Delsarte–Yudin bounds for 42 axes on ℝP¹³ with the Coulomb repulsion 1/r

N = 42 undirected axes in ℝ¹⁴ act as classical particles. Two at an angle θ have the distance r = sin θ. The energy E sums 1/r over all 861 pairs, and E₀ is its minimum.

Bounds are rounded outwards (lower ones down, upper ones up). Gaps come from the printed bounds.

With t = cos²θ, a pair has f(t) = 1/(1 − t)^(1/2). The zonal polynomials of ℝP¹³ are P₁ = (14t − 1)/13, P₂ = (96t² − 32t + 1)/65, P₃ = (528t³ − 360t² + 54t − 1)/221, P₄ = (18304t⁴ − 19712t³ + 6160t² − 560t + 7)/4199, … By the addition theorem, each structure factor S_k = 1 + (1/21) Σ_pairs P_k(t) is a sum of squares. For h = Σ c_k P_k,
E = 882 c₀ − 21 h(1) + Σ_pairs (f − h) + 21 Σ_(k≥1) c_k S_k,
so E₀ ≥ 882 c₀ − 21 h(1) if h ≤ f and c₁, c₂, … ≥ 0.

Where should h touch f? The uniform moments are ⟨t^j⟩ = 1/14, 3/224, … If S₁ to S_m vanished, a particle's 41 partners would have Σ t^j = 42⟨t^j⟩ − 1 = 2, −7/16, … up to j = m. Rule m, the Gauss or Radau quadrature for these sums, puts w partners at each root t of a polynomial. As f's derivatives are nonnegative, its Hermite interpolant there is an h ≤ f. Each has c_k ≥ 0, and proves E₀ ≥ 21 Σ w f. The last column is the rule's own 1 + Σ w P_(m+1)(t), which no real configuration can make negative. All entries are calculated from the unrounded t and w.
m | polynomial | t (w) | f(t) | lower bound | S_(m+1)
1 | 41t − 2 | 0.049 (41) | 1.025 | 882.800 | 0.79
At m = 2, the rule has a root outside (0, 1). Rule 1 has S₃ = 1.2, S₄ = 0.92, S₅ = 1.0, S₆ = 0.99, S₇ = 1.0, and nothing negative up to k = 12, so by duality those degrees add nothing.

The tangent at t = 0.05 is, to 6 decimals,
h = 1.025978 + 0.539989(t − 0.05)
= 0.998979 + 0.539989t
= 1.03755 + 0.501418 P₁.
Here f − h = (t − 0.05)² f⁽²⁾(ξ)/2 ≥ 0, h(1) = 1.538968 and E₀ ≥ 882.80.

The best of 1000 numerical descents has, numerically, 42 inequivalent sites, with t from 2×10⁻⁶ to 0.089. Its verified energy gives 882.800 ≤ E₀ ≤ 882.920. Random positions average 897.59, so the correlation energy (the amount that the upper bound saves) is 14.67. Relative to the correlation energy, the gap is 0.82% at degree 1.

Of the remaining gap of 0.120, Σ (f − h) supplies 98.2% (all shares are uncertified, and from unrounded values). Here the trial's pairs are assigned to the relaxed optimum's nearest shell in t:
r | partners, relaxed | partners, trial | share of gap
0.975 | 41.0 | 41 | 98.2%
The S_k supply 1.8%. Forbidding P_k at degree 1 adds the last column to the relative gap. A 0 means zero within the solvers' tolerance.
k | c_k | relaxed S_k | trial S_k | share of gap | loss
1 | 0.500 | 0 | 0.00021 | 1.8% | 149%

No slack term can exceed the gap, so a ground state has every r ≥ 0.72 (by interval bounds on the last f − h; the trial's least is 0.954) and S₁ ≤ 0.120/(21c₁) ≤ 0.012.